Weighted cluster bounds for the Hubbard model on the square lattice at n = 2/3

Spin-½ electrons move on an infinite two-dimensional lattice. The bond vectors, in the lattice basis, are (1,0), (0,1). Each site has four bonds.

  H = −Σ_bonds t T_ij + Σ_sites U d_i,

with T_ij = Σ_σ (c†_iσ c_jσ + h.c.), n_i = n_i↑ + n_i↓ and d_i = n_i↑ n_i↓. Here t = 1 and U = 6. There are n = 2/3 electrons per site, and e is the ground-state energy per site. How well do clusters of 2 to 8 sites, and stars, bound e from below?

Bounds are rounded outwards (lower ones down, upper ones up), and levels are rounded down unless marked “about”. Unless stated otherwise, gaps and percentages come from the printed numbers.

Single bonds. Sharing each site's terms equally among its bonds writes H as a sum of two-site operators h.
  2 per cell: h = −T_12 + 1.5(d_1 + d_2). Its covalent and even ionic singlets form [[0, −2], [−2, 1.5]]. With N = 0 to 4 electrons the lowest levels are 0, −1, 0.75 − 0.25√73 ≥ −1.3861, 0.5 and 3.
A bond holds N = 4/3 on average, and the cheapest mixture has N = 1 and 2, with weights 2/3 and 1/3, so e ≥ 2 × [2/3 × (−1) + 1/3 × (−1.3861)] = −2.2574.

Stars. Give each site its own terms, with μ = 0.5, and half of each of its bonds. Its neighbours then enter through a single orbital 2, with hopping ½√(Σt²).
  Σt² = 4 × 1², so h = −T_12 + 6 d_1 − 0.5 n_1, with lowest levels 0, −0.25 − 0.25√17 ≥ −1.2808, 1.75 − 0.25√209 ≥ −1.8643, 2.25 − 0.25√137 ≥ −0.6762 and 5 for N = 0 to 4.
So e ≥ −1.8643 + 0.5 × 2/3 ≥ −1.5310.

Upper bounds come from trial states. Uncorrelated sites, filled at random so as to minimize just the on-site terms, have energy 0. A Hartree–Fock state in a quadrupled cell (local spins up to 0.22, hardly any net spin) gives e ≤ −0.8933. Separate strips holding 7/8 of the bonds, in matrix-product states of bond dimension 120, give e ≤ −0.9711. A gap is the distance from a lower bound to −0.9711, relative to the energy 0.9711 gained over the uncorrelated sites.

Anderson's clusters. Averaging a ground state over the lattice's symmetries keeps its energy and gives equivalent terms equal means. So if a cluster operator h has the same total coefficient, for each type of term, as one cell of H − μ Σ n_i, then e − (2/3)μ = ⟨h⟩, which is at least the lowest level λ of h over all sectors of particle number and Sᶻ. Each bound has its own best μ, and a cluster's means refer to a mixture of the lowest states of h with the right density. The table gives the lower bound on e when each total is shared equally, and when the shares are optimized. Sites are named by position, so 10 is the site at (1,0).
row | sites | shape | bonds | largest sector | equal weights | optimized | gap | seconds
(a) | 00 01 10 | path | 2 | 9 | −2.2795 | −2.1833 | 125% | <0.1
(b) | 00 01 10 11 | 4-ring | 4 | 36 | −1.5738 | −1.5738 | 62% | <0.1
(c) | 00 01 02 11 | star | 3 | 36 | −1.8363 | −1.7317 | 78% | <0.1
(d) | 00 01 02 10 11 | 4-ring, one dangling site | 5 | 100 | −1.6085 | −1.5328 | 58% | 0.2
(e) | 01 10 11 12 21 | star | 4 | 100 | −1.6132 | −1.4885 | 53% | 0.1
(f) | 00 01 02 10 11 12 | two 4-rings | 7 | 400 | −1.5136 | −1.4403 | 48% | 0.3
(g) | 01 02 10 11 12 21 | 4-ring, two dangling sites | 6 | 400 | −1.6330 | −1.4683 | 51% | 0.4
(h) | 00 01 02 10 11 12 21 | two 4-rings, one dangling site | 8 | 1225 | −1.4663 | −1.3738 | 41% | 1
(i) | 00 01 02 10 11 12 20 21 | three 4-rings | 10 | 4900 | −1.4499 | −1.3594 | 40% | 9
(j) | 01 02 10 11 12 13 21 22 | two 4-rings, two dangling sites | 9 | 4900 | −1.4664 | −1.3460 | 39% | 5
With equal weights (d), (e), (g) and (j) each lose to some smaller cluster. Optimized, (f) with 6 sites beats every equal-weight row. At equal size, optimized (e) beats (d) and (j) beats (i) despite having fewer bonds.

Number the sites as listed, from 1. Row (a) has bonds 12 13. Its optimized weights, at μ = 0, round to
  h = −2(T_12 + T_13)/2 + 3.73 d_1 + 2.27(d_2 + d_3)/2 + 0.18 n_1 − 0.18(n_2 + n_3)/2.
With 0, 1, 2, … electrons the lowest levels are about 0.00, −1.38, −2.183, −1.92, −1.04, 1.51, 6.00. The proved minimum gives e ≥ −2.1833.

Row (e) has bonds 13 23 34 35. Its optimized weights, at μ = 0.41, round to
  h = −2(T_13 + T_23 + T_34 + T_35)/4 + 1.87(d_1 + d_2 + d_4 + d_5)/4 + 4.13 d_3 − 0.2(n_1 + n_2 + n_4 + n_5)/4 − 0.21 n_3.
The levels are about 0.00, −1.13, −1.762, −1.758, −1.761, −1.69, −1.32, −0.93, −0.55, 0.99, 5.18. The proved minimum gives e ≥ −1.7625 + 0.41 × 2/3 ≥ −1.4892. A separate certificate, not shown, has less rounded coefficients, and its own minimum over all particle numbers gives −1.4885.

Row (f) has bonds 12 14 23 25 36 45 56. Its optimized weights, at μ = 0.06, round to
  h = −1.25(T_12 + T_23 + T_45 + T_56)/4 − 0.35(T_14 + T_36)/2 − 0.4 T_25 + 2.21(d_1 + d_3 + d_4 + d_6)/4 + 3.79(d_2 + d_5)/2 + 0.24(n_1 + n_3 + n_4 + n_6)/4 − 0.3(n_2 + n_5)/2.
The levels are about 0.00, −0.83, −1.40, −1.479, −1.481, −1.37, −1.20, −0.62, 0.09, 0.85, 1.76, 3.60, 5.88. The proved minimum gives e ≥ −1.4807 + 0.06 × 2/3 = −1.4407. A separate certificate with less rounded coefficients gives −1.4403.

Row (j) has bonds 12 14 25 34 45 47 56 58 78. In its certificate, at μ = 0.18, h is the sum over rows of the coefficient times the average of the operators.
operators | equal share | mean at equal shares (uncertified) | optimized coefficient, rounded
T_ij, total −2:
  T_12, T_78 | 2/9 | 0.89 | −0.26
  T_14, T_25, T_47, T_58 | 4/9 | 0.86 | −0.96
  T_34, T_56 | 2/9 | 1.06 | −0.31
  T_45 | 1/9 | 0.40 | −0.47
d_i, total 6:
  d_1, d_2, d_7, d_8 | 1/2 | 0.03 | 1.95
  d_3, d_6 | 1/4 | 0.02 | 0.24
  d_4, d_5 | 1/4 | 0.08 | 3.81
n_i, total −0.18:
  n_1, n_2, n_7, n_8 | 1/2 | 0.64 | −0.05
  n_3, n_6 | 1/4 | 0.64 | 0.05
  n_4, n_5 | 1/4 | 0.74 | −0.18
The levels are about 0.00, −0.77, −1.28, −1.40, −1.449, −1.466, −1.466, −1.40, −1.31, −1.10, −0.86, −0.40, 0.15, 0.74, 1.42, 3.28, 5.64. The proved minimum gives e ≥ −1.4661 + 0.18 × 2/3 = −1.3461. A separate certificate with less rounded coefficients gives −1.3460. Equal weights let ⟨T_34⟩ exceed ⟨T_45⟩ by 0.66, and the optimum brings both to about 0.79.

Reweighting (j) gains 0.1204, or 24% of its gap at equal weights. By the unrounded bounds of separate runs, reweighting only T_ij gives 37% of that gain, only d_i gives 26% and only n_i gives 5%. Reweighting all but T_ij gives 29%, all but d_i gives 44% and all but n_i gives 94%.

The gap 0.3749 of (j) splits among the terms of H by the difference of their uncertified means:
term | coefficient per site | mean in the bound | in the best trial state | part of the gap
T_ij | −2 | 0.7920 | 0.5809 | 0.422
d_i | 6 | 0.0397 | 0.0318 | −0.047

Result: −1.3460 ≤ e ≤ −0.9711, a gap of 39%. The lower bound comes from the separate certificate for row (j). The best mean-field energy found, −0.8933, is too high by 0.0778 to 0.4527.